An off-centre donor in a flat parabolic dot and a perpendicular magnetic field

The confinement has ω_x = 4 and ω_y = 4, and B = 1 lies along z. In effective atomic units and without spin, H = ½(p + A)² + 8(x − 0.5)² + 8y² − 1/r, with A = (−½y, ½x). Enclose E, the lowest level, in the 2D continuum.

Bounds, including intermediate ones, are rounded outwards (lower ones down, upper ones up), and each ε up to which W ≥ 0 is proved is rounded down. Gaps and percentages come from the printed numbers.

Expanded, H = H₀ − 1/r with H₀ = ½p² + 8.125r² − 8x + ½L_z + 2. Its normal modes have Ω⁴ − 33Ω² + 256 = 0, or Ω = 3.531 and 4.531. So its spectrum starts at E₀ ≈ 4.031.

By the diamagnetic inequality, 0.36(p + A)² − 1/r ≥ −2/0.72. The rest of H is at least 2.121, so E ≥ −0.657. Giving 0.35p² to the attraction puts its level n = 1/2 at −2/0.7. Then H₀ − 0.35p² has Ω⁴ − 10.25Ω² + 1369/64 = 0, or Ω = 1.708 and 2.708; and a classical minimum of −14/185, so it's at least 2.132. Together, E ≥ −0.726. From above, the trial function e^(−λr) with n, m = 1/2, 0 has ⟨H⟩ = 0.5λ² − 2λ + 2 + 12.1875/λ², and λ = 2.9 gives E ≤ 1.855.

To prove E ≥ ε, show that H − ε has no negative eigenvalue. For a share t of the kinetic energy, write H − ε = [t(p² + λ²)/2 − 1/r] + W. The bracket is diagonal in the Sturmians, which are Coulomb functions with the common exponent λ and ⟨1/r⟩ = 1. Its entries are tλn − 1, with n = radial nodes + |m| + ½, so only the first few are negative. If W ≥ 0, then W ≥ WP(PWP)⁻¹PW for any projector P (Aronszajn), and with P on a few Sturmians that leaves a finite matrix. For one function φ, with w = ⟨s, Wφ⟩ on each Sturmian s, the determinant changes sign, so that one negative eigenvalue is lifted, if ⟨φ, Wφ⟩ + Σw²/(tλn − 1) < 0. Sturmians left out of a table have w = 0.

Take t = 0.404, λ = 3.5 and ε = 0.59. Then H₀ − 0.202p² has Ω⁴ − 19.87Ω² + 89.02 = 0, or Ω = 2.6121 and 3.6121; and a classical minimum of −0.021410, so it's at least 3.0906. That is at least ε + tλ²/2 = 3.0645, so W ≥ 0. For the single Sturmian φ with n, m = 1/2, 0, which L_z annihilates,
  Wφ = [1.043/r − 4.715 + 8.125r² − 8x]φ.
The table has each operator's element between s and φ at λ = 1. By scaling, w is their sum with the weights −4.715/3.5 ≈ −1.3471, 8.125/3.5³ ≈ 0.18950 and −8/3.5² ≈ −0.65306, plus 1.043 for s = φ.
s (n, m) | overlap | r² | x | w | tλn − 1 | w²/(tλn − 1)
1/2, 0 | 1/2 | 3/4 | 0 | 0.5116 | −0.293 | −0.8933
3/2, 0 | −1/2 | −9/4 | 0 | 0.2472 | 1.121 | 0.05451
3/2, 1 | 0 | 0 | 3√2/8 | −0.3463 | 1.121 | 0.1070
3/2, −1 | 0 | 0 | 3√2/8 | −0.3463 | 1.121 | 0.1070
5/2, 0 | 0 | 9/4 | 0 | 0.4264 | 2.535 | 0.07172
5/2, 1 | 0 | 0 | −√6/8 | 0.2000 | 2.535 | 0.01578
5/2, −1 | 0 | 0 | −√6/8 | 0.2000 | 2.535 | 0.01578
7/2, 0 | 0 | −3/4 | 0 | −0.1421 | 3.949 | 0.0051
The last column and ⟨φ, Wφ⟩ = 0.5116 add up to −0.0048 < 0. That lifts the bracket's only negative entry, so E ≥ 0.59.

A mixture φ = Σ c·s does better, at t = 0.47, λ = 3 and ε = 0.7. Then H₀ − 0.235p² has Ω⁴ − 17.725Ω² + 69.9314 = 0, or Ω = 2.43471 and 3.43471; and a classical minimum of −0.0281016, so it's at least 2.9066. That covers ε + tλ²/2 = 2.815. With ⟨X⟩ for ⟨s, Xφ⟩ at λ = 3,
  w = ⟨s, Wφ⟩ = 1.59·n·c − 3.2⟨1⟩ + 8.125⟨r²⟩ − 8⟨x⟩ + 0.5⟨L_z⟩.
s (n, m) | c | ⟨1⟩ | ⟨r²⟩ | ⟨x⟩ | ⟨L_z⟩ | w | tλn − 1 | w²/(tλn − 1)
1/2, 0 | 20 | 3.1667 | 0.47222 | 0.11785 | 0 | 8.661 | −0.295 | −254.3
3/2, 0 | 1 | −2.8333 | −1.3056 | −0.35355 | 0 | 3.672 | 1.115 | 12.09
3/2, 1 | 1 | 0.50000 | 0.27778 | 1.0017 | 0.50000 | −4.722 | 1.115 | 20.00
3/2, −1 | 1 | 0.50000 | 0.27778 | 1.0017 | −0.50000 | −5.222 | 1.115 | 24.46
5/2, 0 | 0 | −0.33333 | 1.0833 | 0.35355 | 0 | 7.040 | 2.525 | 19.63
5/2, 1 | 0 | −0.28868 | −0.48113 | −0.44227 | −0.28868 | 0.4084 | 2.525 | 0.066
5/2, −1 | 0 | −0.28868 | −0.48113 | −0.44227 | 0.28868 | 0.6971 | 2.525 | 0.19
5/2, 2 | 0 | 0 | 0 | 0.2406 | 0 | −1.925 | 2.525 | 1.5
5/2, −2 | 0 | 0 | 0 | 0.2406 | 0 | −1.925 | 2.525 | 1.5
7/2, 0 | 0 | 0 | −0.13889 | −0.11785 | 0 | −0.1857 | 3.935 | 0.0088
7/2, 1 | 0 | 0 | 0.3402 | −0.09623 | 0 | 3.534 | 3.935 | 3.174
7/2, −1 | 0 | 0 | 0.3402 | −0.09623 | 0 | 3.534 | 3.935 | 3.174
7/2, 2 | 0 | 0 | 0 | −0.10758 | 0 | 0.8606 | 3.935 | 0.19
7/2, −2 | 0 | 0 | 0 | −0.10758 | 0 | 0.8606 | 3.935 | 0.19
9/2, 0 | 0 | 0 | −0.1111 | 0 | 0 | −0.9027 | 5.345 | 0.15
9/2, 1 | 0 | 0 | −0.08784 | 0 | 0 | −0.7137 | 5.345 | 0.095
9/2, −1 | 0 | 0 | −0.08784 | 0 | 0 | −0.7137 | 5.345 | 0.095
Here Σ cw = 166.9 and the last column sums to −167.8. Their total is negative, so E ≥ 0.7.

Now P takes all Sturmians with n ≤ N. The upper bound is Rayleigh–Ritz's in the same shells, with its own λ, and both are checked in interval arithmetic.
N | functions | λ | t | lower | upper | gap/binding | seconds, given λ
1/2 | 1 | 3.5 | 0.404 | 0.60 | 1.9 | 0.40 | 0.02
3/2 | 4 | 5 | 0.224 | 0.737 | 1.05 | 0.097 | 0.02
5/2 | 9 | 4 | 0.315 | 0.791 | 0.876 | 0.026 | 0.03
9/2 | 25 | 5 | 0.219 | 0.8160 | 0.8210 | 0.0016 | 0.02
13/2 | 49 | 5 | 0.2189 | 0.81717 | 0.81748 | 9.6e-5 | 0.07
19/2 | 100 | 5 | 0.2189 | 0.817283 | 0.8173009 | 5.6e-6 | 0.1
27/2 | 196 | 12 | 0.04338 | 0.8172969 | 0.8172982 | 4.0e-7 | 0.4
With E₀ ≈ 4.03112887, the binding energy obeys 3.2138306 ≤ E₀ − E ≤ 3.2138320, and relative gaps use its lower end. The earlier lower bounds fall short of the best upper one by 46% (diamagnetic inequality), 48% (shared kinetic energy), 7.1% (one-function projection) and 3.6% (mixture).

Perturbation theory from −2 adds 323/64 at first order, and −10.25 (|m| = 0) and −5.25 (|m| = 1) at second order. Its total, −12.5, is below the best lower bound by 414% of the binding energy.

Keeping only the lowest angular momenta, at N = 13/2 and the same λ, with t searched afresh:
max abs(m) | its weight in ψ at N = 27/2 (uncertified) | lower | upper
0 | 0.8714 | 0.69 | 1.61
1 | 0.1202 | 0.8126 | 0.893
2 | 0.0079 | 0.81677 | 0.8234
3 | 4.5e-4 | 0.81713 | 0.81784
4 | 2.2e-5 | 0.81716 | 0.81749

At N = 13/2 and λ = 5, a small t leaves more Sturmians with tλn < 1, and a large t makes W ≥ 0 fail sooner:
t | 1/(tλ) | W ≥ 0 is proved up to ε = | lower
0.02 | 10.0 | 3.739 | none found
0.05 | 4.00 | 3.302 | 0.8073
0.1 | 2.00 | 2.570 | 0.8143
0.2189 | 0.914 | 0.8176 | 0.81717
0.43 | 0.465 | −2.356 | −2.36

The best Ritz function's moments (uncertified), with the first trial's in brackets, are ⟨1/r⟩ ≈ 4.52 (5.80), ⟨x²⟩ ≈ 0.150 (0.0892), ⟨y²⟩ ≈ 0.0816 (0.0892), ⟨x⟩ ≈ 0.223 (0) and ⟨L_z⟩ ≈ −0.0265 (0).

Varying the offset, which leaves E₀ the same:
offset | binding at least | at most
0.05 | 4.4170 | 4.4171
0.3 | 3.9700 | 3.9701
0.5 | 3.2138 | 3.2139
0.65 | 2.5124 | 2.5125

The lowest level of H + gx is concave in g, and its slope is the mean ⟨x⟩. So the chords between lower bounds at ±g and E ≤ 0.8172982 enclose that mean.
g | lower at g | lower at −g | mean ≥ | ≤
2 | 1.1846832 | 0.2744215 | 0.183 | 0.272
0.2 | 0.8609595 | 0.7719053 | 0.2183 | 0.2270
0.02 | 0.8217401 | 0.8128365 | 0.22209 | 0.22309